How low can the energy of NF₃ go?

34 nonrelativistic electrons move in the continuum among 4 fixed point nuclei: three of charge 9 and one of charge 7. All Coulomb terms are included. E is the infimum of the ground-state energy, in hartrees, over all positions of the nuclei. Bound it by hand.

Final and intermediate bounds are rounded outwards (lower ones down, upper ones up) unless marked ≈, with the constant K rounded down. Gaps come from the printed bounds.

1. The united atom. Drop every repulsion, and give a nucleus of charge Z the share Z/34 of the kinetic energy. The Hamiltonian becomes an average of bare atoms of charge 34, whose shells fill as 2, 8, 18, 6:
E ≥ −578·(2 + 8/4 + 18/9 + 6/16) = −14739/4 ≥ −3685.

2. The nearest nucleus. The potential is linear in each nuclear charge, so at worst each is 0 or 9. By Baxter's inequality the whole potential energy is at least −Σ 19/dᵢ, where dᵢ is electron i's distance from the nearest nucleus. The kinetic energy at density ρ is at least K∫ρ^(5/3) (Lieb–Thirring), with K = 2.23 (Frank, Hundertmark, Jex and Nam), and Kρ^(5/3) − Wρ ≥ −cW₊^(5/2) with c = 0.4(0.6/K)^(3/2). Here c ≤ 0.0559. For W = 19/d − 19/0.45, ∫W₊^(5/2) ≤ 4·(5π²/4)·19^(5/2)·√0.45 ≤ 52100, so
E ≥ −0.0559·52100 − 34·19/0.45 ≥ −4348.

3. Teller's theorem. By Lieb and Oxford, Σ 1/rᵢⱼ averages at least the Hartree energy D less 1.68∫ρ^(4/3). Since 1.68ρ^(4/3) ≤ 0.26ρ^(5/3) + 0.84²ρ/0.26, that costs 0.84²·34/0.26 ≤ 92.28 and leaves K = 1.97, with c ≤ 0.0673. What remains is a Thomas–Fermi functional, in which atoms never bind, so each nucleus can be treated alone. The tangent to D at a cloud that screens Z/r to W = Z/(r(1 + ar)²) costs 0.4Z²a, and ∫W^(5/2) = (35π²/32)Z^(5/2)/√a.
F, with a = 2: 0.4·9²·2 + 0.0673·(35π²/32)·9^(5/2)/√2 ≤ 189.7
N, with a = 1.8: 0.4·7²·1.8 + 0.0673·(35π²/32)·7^(5/2)/√1.8 ≤ 105.5
So E ≥ −3·189.7 − 105.5 − 92.28 ≥ −767.

4. Separate atoms as the trial state. For this bound, take the fillings 1s² 2p⁶ 2s¹ and 1s² 2p⁵, which needn't be the atom's own. Average over determinants and drop exchange. By Newton's theorem each pair repels by at most ⟨1/r⟩ of its later member, so each subshell sees a point charge Z* and can be hydrogenic. Within a nodeless one there is a further factor 1 − C(4n, 2n)/16ⁿ, at most 5/8 for 1s and 0.73 for 2p. Some combination of hydrogenic 1s and 2s is orthogonal to the 1s already chosen, and serves as 2s with energy at most −Z*²/8.
F 1s²: Z* = 9 − 5/16 = 8.6875, energy −2·8.6875²/2 ≤ −75.47
F 2p⁶: Z* = 9 − 2 − 2.5·0.73 = 5.175, energy −6·5.175²/8 ≤ −20.08
F 2s¹: Z* = 9 − 8 = 1, energy −1²/8 ≤ −0.12
N 1s²: Z* = 7 − 5/16 = 6.6875, energy −2·6.6875²/2 ≤ −44.72
N 2p⁵: Z* = 7 − 2 − 2·0.73 = 3.54, energy −5·3.54²/8 ≤ −7.83
Adding the atoms, E ≤ −3·95.67 − 52.55 ≤ −339.

Result: −767 ≤ E ≤ −339. Relative to the trial state's total binding, 339, the gaps are 987% (united atom), 1183% (Baxter and Lieb–Thirring) and 126% (Teller). Step 1 isn't extensive: for 2 copies of NF₃ the united atom gives −2312·(2 + 8/4 + 18/9 + 32/16 + 8/25) ≈ −19240, below step 2's −8696.